Weighted clusters for the spin-1/2 ring-exchange model on the rectangular lattice, J = (1, 0.2), K = 0.1

Spins 1/2 sit on the infinite rectangular lattice (a square lattice of coupled chains). Its 2D cell has one site (A), and A(1,0) is A shifted by (1,0) cells. Each cell's two bonds form two symmetry classes:
class 1, J₁ = 1: A–A(1,0) (making chains)
class 2, J₂ = 0.2: A–A(0,1) (making chains)
H = Σ J Sᵢ·Sⱼ + K Σ R counts each bond once, with K = 0.1 and ħ = 1. Each cell has a term R on the ring A–A(0,1)–A(1,1)–A(1,0). It is the cyclic permutation of the four spins plus its inverse. Bound the ground-state energy per site, e.

Bounds are rounded outwards (lower ones down, upper ones up). Unless stated otherwise, gaps and percentages come from the printed numbers.

Let c₁, c₂ be the means of ⟨S·S⟩ over each class and r that of ⟨R⟩ over the rings. Then e = c₁ + 0.2 c₂ + 0.1 r. One bond has S·S = −3/4, 1/4 at total spin 0, 1, with levels −0.75, 0.25 in class 1; −0.15, 0.05 in class 2. R lies between −2 and 2. Term by term, e ≥ −0.75 − 0.15 − 0.2 = −1.1000.

Any state bounds e from above. These repeat a unit along the given cell vectors, perhaps with commuting or disjoint gates on top, so that interval arithmetic can evaluate them on the infinite lattice.
optimized unit | repeated by | e ≤
two unentangled spins | (1,1) (1,−1) | −0.3 + 10⁻⁶
one 14-site cluster | (3,1) (2,−4) | −0.4400
one 14-site cluster joined by one 4-site gate | (3,1) (2,−4) | −0.4428

For Anderson's cluster bound, spread one cell's total couplings, 1 for c₁, 0.2 for c₂ and 0.1 for r, over the matching terms in a cluster, to make an operator W. Averaged over its symmetry copies, ⟨W⟩ = e in the ground state, so e ≥ λ for its lowest eigenvalue λ. The weights can be tuned, and other terms added with weights that cancel over equivalent places, since neither changes that average. These are six of 39 clusters tried with tuned weights, each the best trade-off of bound and simplicity in its size range, except V, picked as a weaker contrast:
I, a square with two of its eight neighbours: A, A(1,0), A(1,1), A(0,1), A(−1,0), A(0,−1)
II, a square with four of its eight neighbours: A, A(1,0), A(1,1), A(0,1), A(−1,0), A(2,0), A(−1,1), A(2,1)
III, A with its four neighbours and six further sites: A, A(0,1), A(0,−1), A(1,0), A(−1,0), A(2,0), A(−2,0), A(1,1), A(1,−1), A(−1,1), A(−1,−1)
IV, a class-1 bond with its six neighbours and five further sites: A, A(1,0), A(−1,0), A(0,1), A(0,−1), A(2,0), A(1,1), A(1,−1), A(−1,1), A(−1,−1), A(−2,0), A(2,1), A(2,−1)
V, A with its four neighbours and eight further sites: A, A(0,1), A(0,−1), A(1,0), A(−1,0), A(0,2), A(0,−2), A(0,3), A(0,−3), A(1,1), A(1,−1), A(−1,1), A(−1,−1)
VI, a class-1 bond with its six neighbours and eight further sites: A, A(1,0), A(−1,0), A(2,0), A(−2,0), A(3,0), A(−3,0), A(4,0), A(0,1), A(0,−1), A(1,1), A(1,−1), A(−1,1), A(−1,−1), A(2,1), A(2,−1)

The table has certified lower bounds on e, with the number of free weights in brackets. The gap is from a row's best bound to the best trial state's energy, relative to 0.4678, that state's depth below the infinite-temperature energy 0.025.
cluster | sites | bonds by class | equal weights | tuned weights | added pair terms | added four-site terms | gap | seconds
I | 6 | 3+3 | −0.6030 | −0.5573 (4) | −0.5555 (8) | −0.5334 (17) | 19% | 0.1
II | 8 | 6+4 | −0.5231 | −0.5072 (3) | −0.5072 (4) | −0.5072 (14) | 14% | 0.3
III | 11 | 8+6 | −0.5234 | −0.4901 (3) | −0.4837 (9) | −0.4798 (71) | 7.9% | 2
IV | 13 | 10+8 | −0.5328 | −0.4857 (11) | −0.4808 (35) | not run | 8.1% | 6
V | 13 | 6+10 | −0.5593 | −0.5151 (4) | −0.5108 (15) | not run | 15% | 2
VI | 16 | 13+8 | −0.5288 | −0.4800 (7) | −0.4769 (26) | not run | 7.3% | 36
On VI, tuned weights close 57% of the gap from −0.5288 and added pair terms 3.6%. The 11 sites of III beat the 13 of V by 0.031.

Number the sites of VI from 1 to 16. Each row's terms share its weight evenly.
for | terms | equal weight | mean in a ground state of that W | tuned weight
c₁ | 1–2 | 1/13 | −0.581 | 0.26
c₁ | 1–3, 2–4 | 2/13 | −0.104 | 0.38
c₁ | 3–5, 4–6 | 2/13 | −0.372 | 0.13
c₁ | 5–7, 6–8 | 2/13 | −0.594 | 0.03
c₁ | 9–11, 10–12 | 2/13 | −0.208 | 0.09
c₁ | 9–13, 10–14, 11–15, 12–16 | 4/13 | −0.615 | 0.11
c₂ | 1–9, 1–10, 2–11, 2–12 | 0.1 | −0.071 | 0.17
c₂ | 3–13, 3–14, 4–15, 4–16 | 0.1 | −0.194 | 0.03
r | 1–9–11–2, 10–1–2–12 | 1/30 | −0.537 | 0.04
r | 2–11–15–4, 3–13–9–1, 12–2–4–16, 14–3–1–10 | 1/15 | −0.808 | 0.06
Equal weights let c₁ be −0.615 on 9–13 but −0.104 on the equivalent 1–3. Tuning gives these two terms the weights 0.028 and 0.19, and both means become −0.423 in a mixture of the tuned W's lowest states. For total Sᶻ = 0, 1, 2, 3, 4, W's lowest levels are −0.4801, −0.4776, −0.4720, −0.4596, −0.4404, and no other sector goes below the least of them. With these rounded weights, interval Cholesky factorization proves W ≥ −0.4801, so e ≥ −0.4801. The table's −0.4800 comes from a separate certificate, with the weights tuned to seven decimals.

That optimum still tells apart operators that the lattice makes equivalent. Added terms equalize the sets (a), (b) and (c) in turn, each the best of up to four tried, using nine of the 19 further free weights.
set | added terms | mean just before its turn | weight
(a) | S·S on 1–11, 1–12, 2–9, 2–10 | 0.119 | 0.078
(a) | S·S on 1–13, 1–14, 2–15, 2–16 | 0.117 | −0.098
(a) | S·S on 3–9, 3–10, 4–11, 4–12 | 0.123 | −0.027
(a) | S·S on 5–13, 5–14, 6–15, 6–16 | 0.159 | 0.047
(b) | S·S on 1–6, 2–5 | −0.124 | 0.008
(b) | S·S on 1–7, 2–8 | −0.116 | 0.024
(b) | S·S on 3–4 | −0.134 | −0.014
(b) | S·S on 13–15, 14–16 | −0.282 | −0.018
(c) | S·S on 1–4, 2–3 | 0.149 | −0.018
(c) | S·S on 1–5, 2–6 | 0.153 | 0.024
(c) | S·S on 3–7, 4–8 | 0.161 | 0.029
(c) | S·S on 9–15, 10–16, 11–13, 12–14 | 0.141 | −0.035
The ten earlier weights are now 0.266, 0.377, 0.118, 0.024, 0.096, 0.119, 0.192, 0.008, 0.043, 0.057. With this rounding, W ≥ −0.4776, so e ≥ −0.4776, a gain of 0.0025. With unrounded weights, the three steps bring 50%, 34% and 16% of the gain. The table's −0.4769 comes from a separate certificate, with all 26 free weights tuned to seven decimals.

The best lower bound is the table's entry for VI with added pair terms, whose certificate isn't printed. So −0.4769 ≤ e ≤ −0.4428, which is 0.1428 to 0.1769 below the unentangled state's −0.3. Diagonalizing 18 sites with periods (3,3) (3,−3) gives an uncertified −0.4709.
uncertified mean | optimum of cluster VI | best trial state | difference × coefficient in e
c₁ | −0.4198 | −0.4224 | −0.0026
c₂ | −0.1284 | 0.0000 | 0.0257
r | −0.3137 | −0.2046 | 0.0109
The last column adds up to 0.0340, which differs from cluster VI's gap of 0.0341 owing to rounding.

Retuning cluster IV, without added terms, at other values of K gives these bounds, beside its uncertified means:
K | e ≥ | c₁ | c₂ | r
−0.5 | −0.8640 | −0.35 | −0.20 | 0.94
−0.3 | −0.6829 | −0.38 | −0.20 | 0.86
−0.1 | −0.5315 | −0.43 | −0.19 | 0.59
0.3 | −0.6414 | −0.29 | −0.10 | −1.09
0.5 | −0.8789 | −0.23 | −0.12 | −1.25
0.9 | −1.3963 | −0.18 | −0.13 | −1.32
Used as a trial state at another K, the original ground state has energy e + (r)(K − 0.1), which can't be below that row's bound. Since e ≤ −0.4428, K = 0.3 gives r ≥ (−0.6414 + 0.4428)/0.2 ≥ −0.993 and K = −0.1 gives r ≤ (−0.5315 + 0.4428)/(−0.2) ≤ 0.444.